A band-filling lower bound for the Kondo lattice model on the dimerized chain at n = 1/2

Spin-½ electrons move on an infinite one-dimensional lattice with sites A and B in each cell. Each site i also has a localized spin ½, labelled i′. Each cell's bonds, with the far end's cell offset in brackets, are of two types:
  α (strong): A–B, with t = 1
  β (weak): B–A(1), with t = 0.7
Each site has two bonds.

  H = −Σ_bonds t T_ij + Σ_sites J_K S_i·S_i′,

with T_ij = Σ_σ (c†_iσ c_jσ + h.c.), n_i = n_i↑ + n_i↓ and S_i the spin at i. Here J_K = 0.5. There are n = 1/2 electrons per site, or 1 per cell, and e is the ground-state energy per site. How well does Pauli's principle for composite fermions bound e?

Bounds are rounded outwards (lower ones down, upper ones up). Gaps and percentages come from the printed numbers.

All sites are equivalent, so a ground state averaged over lattice symmetries and spin rotations has ⟨n_iσ⟩ = 1/4. Let F_i = (S_i′·σ)c_i, with σ the Pauli matrices, and y = S_i·S_i′. Summed over spin, c†F = 2y and F†F = (3/4)n_i − 2y. The mean anticommutators are 1 for c and 3/4 − 2⟨y⟩ for F, with no cross term, and ⟨y⟩ ≥ −3/8 makes the latter at most 3/2. For any μ and λ, H − (μ − 3λ/4)N is a quadratic form in (c, F), and each level ε of the hopping matrix gives it the block [[ε − μ, 0.125 + λ/2], [0.125 + λ/2, λ]]. Since 0 ≤ A†A ≤ {A, A†} for any sum A of these operators, the matching block of occupations lies between 0 and diag(1, 3/2). Its least energy f is the sum of the negative eigenvalues of that diagonal matrix times the form's block. They solve E² − τE + D = 0, with τ the product's trace and D its determinant. With both spins,
  e ≥ 0.5μ − 0.375λ + 2 avg f(ε),
where avg is the mean over the levels.

At wave number k the levels solve ε² − 1.49 − 1.4 cos k = 0. Let w sum the products of t over the walks of j steps from A to each site. By j:
    1: 1 on B; 0.7 on B(−1). Σw² = 1.49.
    2: 1.49 on A; 0.7 on A(−1), A(1). Σw² = 3.2001.
    3: 1.98 on B; 1.743 on B(−1); 0.7 on B(1); 0.49 on B(−2). Σw² = 7.688549.
    4: 3.2001 on A; 2.086 on A(−1), A(1); 0.49 on A(−2), A(2). Σw² ≈ 19.424.
    5: 4.6603 on B; 4.32607 on B(−1); 2.429 on B(1); 1.9502 on B(−2); 0.49 on B(2); 0.343 on B(−3). Σw² ≈ 50.494.
The moment M_j = avg ε^j is (−1)^j w at the start, and M_2j = Σw². So M_2 = 1.49, M_4 = 3.2001, M_6 = 7.688549 and M_8 ≈ 19.424, and odd ones vanish. Numbers marked ≈ are rounded from exact fractions, which the later steps use.

A site's |t| add up to 1.7, so x = ε/1.7 lies in [−1, 1], and any polynomial p(x) ≤ f there gives a bound. It suffices that p ≤ 0, p ≤ τ and p² − τp + D ≥ 0, which exact root isolation confirms. The mean of x^j is M_j/1.7^j, shown rounded where it is long.
  μ = −1.5, λ = 0: τ = ε + 1.5, D = −3/128, p = −0.114x² + 0.125x − 0.044, and −0.75 + 2(−0.044 − 0.114 × 149/289) gives e ≥ −0.9556.
  μ = −1.2, λ = 0: τ = ε + 1.2, D = −3/128, p = −0.221x⁴ + 0.284x³ − 0.037x² − 0.018x − 0.027, and −0.6 + 2(−0.027 − 0.037 × 149/289 − 0.221 × 0.38315) gives e ≥ −0.8616.
  μ = −1.3, λ = 0: τ = ε + 1.3, D = −3/128, p = −0.061x⁶ + 0.168x⁵ − 0.152x⁴ + 0.044x³ − 0.008x² + 0.02x − 0.02, and −0.65 + 2(−0.02 − 0.008 × 149/289 − 0.152 × 0.38315 − 0.061 × 0.31853) gives e ≥ −0.8536.
For the last, with each entry rounded from its exact value:
ε | τ | D | roots | f | p
−1.7 | −0.400 | −0.023 | −0.452, 0.052 | −0.452 | −0.473
−1.275 | 0.025 | −0.023 | −0.141, 0.166 | −0.141 | −0.157
−0.85 | 0.450 | −0.023 | −0.047, 0.497 | −0.047 | −0.053
−0.425 | 0.875 | −0.023 | −0.026, 0.901 | −0.026 | −0.027
0 | 1.300 | −0.023 | −0.018, 1.318 | −0.018 | −0.020
0.425 | 1.725 | −0.023 | −0.013, 1.738 | −0.013 | −0.015
0.85 | 2.150 | −0.023 | −0.011, 2.161 | −0.011 | −0.012
1.275 | 2.575 | −0.023 | −0.009, 2.584 | −0.009 | −0.010
1.7 | 3.000 | −0.023 | −0.008, 3.008 | −0.008 | −0.009

Upper bounds come from trial states. Uncorrelated sites, filled at random so as to minimize just the on-site terms, have energy −0.1875. A Fermi sea among frozen local spins (hardly any net spin) gives e ≤ −0.7796. Matrix-product states of bond dimension 16, 40 and 100 give e ≤ −0.7972, −0.7986 and −0.7990. A gap is the distance from a lower bound to −0.7990, relative to the energy −0.1875 + 0.7990 = 0.6115 gained over the uncorrelated sites.

Higher degrees use longer walks:
highest degree allowed | μ | λ | lower bound | gap | seconds
2 | −1.5 | 0 | −0.9556 | 26% | 0.3
4 | −1.2 | 0 | −0.8616 | 10% | 0.2
6 | −1.3 | 0 | −0.8536 | 8.9% | 0.3
8 | −1.21 | 0.01 | −0.8332 | 5.6% | 0.3
12 | −1.21 | 0.02 | −0.8317 | 5.3% | 0.5
16 | −1.2 | 0.01 | −0.8310 | 5.2% | 0.6
24 | −1.2 | 0.01 | −0.8308 | 5.2% | 0.9

Bounding the two parts of H separately gives −0.7701 for the free band (at degree 24) and −0.1875 for the on-site term, or −0.9576 together, a gap of 26%. The table's last row closes 80% of that. With λ = 0, which leaves out the identity for F†F, degree 24 gives −0.8410 in place of −0.8308.

Anderson's bound instead spreads one cell of H − μN over equivalent terms of an operator h on the sites A0 B0 A1 B1, numbered from 1, and takes its lowest level over all particle numbers. Sites are named by position, so B1 is site B of cell 1. The best weights, at μ = −1.44, round to
  h = −(T_12 + T_34)/2 − 0.7 T_23 + 0.15(S_1·S_1′ + S_4·S_4′)/2 + 0.85(S_2·S_2′ + S_3·S_3′)/2 + 0.73(n_1 + n_4)/2 + 2.15(n_2 + n_3)/2.
With 0, 1, 2, … electrons the lowest levels are about 0.00, −0.263, −0.303, −0.12, 0.12, 0.88, 1.83, 3.61, 5.76. The proved minimum gives e ≥ [−0.3028 − 1.44]/2 = −0.8714.
Below, n varies, and new upper bounds are from mean-field states.
n | separate parts | degree 24 | cluster | upper bound
1/4 | −0.5093 | −0.4651 | −0.4803 | −0.4252
1/2 | −0.9576 | −0.8308 | −0.8714 | −0.7990
3/4 | −1.2951 | −1.0827 | −1.1046 | −1.0203
1 | −1.5020 | −1.1927 | −1.2420 | −1.1358
The cluster never beats the degree-24 bound here.

Result: −0.8308 ≤ e ≤ −0.7990, a gap of 5.2%. The lower bound comes from band filling at degree 24, by a separate certificate that is not shown. The best mean-field energy found, −0.7796, is too high by 0.0194 to 0.0512.